Boundary terms in a cluster bound for the spinless t–V model on a two-dimensional net with four-rings, 10-rings and five sites per cell at n = 1/2

Spinless fermions move on an infinite two-dimensional lattice with sites A, B, C, D and E in each cell. Each cell's bonds, with the far end's cell offset in brackets, are of four types:
  α: A–C, A–C(1,0)
  β: B–C, C–E
  γ: B–D, D–E
  δ: B–E(1,1)
Coordination numbers are 2 for A and D, 3 for B and E, and 4 for C.

  H = Σ_bonds [−t T_ij + V q_i q_j],

with T_ij = c†_i c_j + h.c. and q_i = n_i − ½. Here t = 1 and V = −0.5. There are n = 1/2 fermions per site, or 5/2 per cell, and e is the ground-state energy per site.

Take the cluster A00 A10 B10 C10 D10 E10 E21, with sites numbered 1 to 7 in that order. Sites are named by position, so B10 is site B of cell (1,0). Which equalities between the means of equivalent operators raise its lower bound on e most, starting from equal weights?

Bounds are rounded outwards (lower ones down, upper ones up). Gaps and percentages come from the printed numbers.

Averaging a ground state over the lattice's symmetries keeps its energy and gives equivalent terms equal means. The equivalent sites are B ~ E. So if a cluster operator h has the same total coefficient, for each type of term, as one cell of H, then 5e = ⟨h⟩, which is at least the lowest level λ of h over all sectors of particle number. Particle–hole symmetry makes a chemical potential unnecessary. A cluster's means refer to the lowest state of h, or to a mixture if there are several. The cluster has the bonds α 14 24, β 34 46, γ 35 56, δ 37. Equal weights give
  h = −(T_14 + T_24 + T_34 + T_35 + T_37 + T_46 + T_56) − 0.5(q_1 q_4 + q_2 q_4 + q_3 q_4 + q_3 q_5 + q_3 q_7 + q_4 q_6 + q_5 q_6),
and e ≥ −0.7339. The largest sector has 35 states. Some of the means that should agree are (uncertified)
  T_34 0.294, T_46 0.363;
  T_35 0.435, T_56 0.769;
  q_3 q_5 −0.034, q_5 q_6 −0.142.

Upper bounds come from trial states. Uncorrelated sites, filled at random, have energy 0. A Hartree–Fock state with about equal densities on equivalent sites gives e ≤ −0.6579. Separate strips holding 13/14 of the bonds, in matrix-product states of bond dimension 50, give e ≤ −0.6291. A gap is the distance from a lower bound to −0.6579, relative to the energy 0.6579 gained over the uncorrelated sites.

If operators F and G are equivalent in the lattice, a multiple of F − G may be added to h, and the best one forces ⟨F⟩ = ⟨G⟩. Below, operators are averaged over the permutations generated by (1 2). For the five types of operator whose means disagree most, among simple ones on up to three orbitals, imposing just the most violated relation gives
  T_56 − T_35, with mean 0.334: e ≥ −0.7237;
  q_3 q_5 − q_5 q_6, with mean 0.108: e ≥ −0.7250;
  q_3 T_45 − q_6 T_45, with mean 0.081: e ≥ −0.7297;
  T_46 − T_34, with mean 0.069: e ≥ −0.7333;
  q_5 T_16 − q_5 T_13, with mean 0.060: e ≥ −0.7288.
Each step below makes such trials and keeps the best, reoptimizing all coefficients. An arrow is a translation, and ~ another symmetry.
step | F | G | their sites | ⟨F⟩, ⟨G⟩ before | both after | lower bound | its rise as a share of the starting gap
1 | T_56 | T_35 | D10 E10 ~ B10 D10 | 0.769, 0.435 | 0.612 | −0.7237 | 13%
2 | T_46 | T_34 | C10 E10 ~ B10 C10 | 0.424, 0.266 | 0.337 | −0.7206 | 4.1%
3 | q_3 T_45 | q_6 T_45 | B10 C10 D10 ~ E10 C10 D10 | −0.108, −0.117 | −0.111 | −0.7205 | 0.1%
4 | q_1 T_23 | q_1 T_26 | A00 A10 B10 ~ A00 A10 E10 | −0.003, −0.009 | −0.005 | −0.7205 | 0%

Steps 3 and 4 bring in operators that h did not contain. Rounded to three decimals, the final certificate adds to h
  0.333(T_56 − T_35) + 0.153(T_46 − T_34) + 0.125(q_3 T_45 − q_6 T_45) + 0.028(q_1 T_23 − q_1 T_26).
With 0, 1, 2, … fermions the lowest levels are about −0.88, −2.66, −3.36, −3.602, −3.602, −3.36, −2.66, −0.88. The proved minimum gives e ≥ −3.6024/5 ≥ −0.7205.

Optimizing the weights of H's terms imposes 4 relations and gives −0.7205. Whole families add next to nothing to that. The trials were of q_k T_ij and q_i q_j, alone and in combination.

The gap 0.0626 of the best bound splits among the terms of H by the difference of their uncertified means:
term | coefficient per site | mean in the bound | in the best trial state | part of the gap
T_ij on α bonds | −0.4 | 0.618 | 0.573 | 0.018
q_i q_j on α bonds | −0.2 | −0.087 | −0.082 | −0.001
T_ij on β bonds | −0.4 | 0.336 | 0.332 | 0.002
q_i q_j on β bonds | −0.2 | −0.018 | −0.028 | 0.002
T_ij on γ bonds | −0.4 | 0.619 | 0.562 | 0.023
q_i q_j on γ bonds | −0.2 | −0.085 | −0.079 | −0.001
T_ij on δ bonds | −0.2 | 0.703 | 0.588 | 0.023
q_i q_j on δ bonds | −0.1 | −0.116 | −0.086 | −0.003

Result: −0.7205 ≤ e ≤ −0.6579, a gap of 9.5%. The lower bound comes from step 4, as worked above.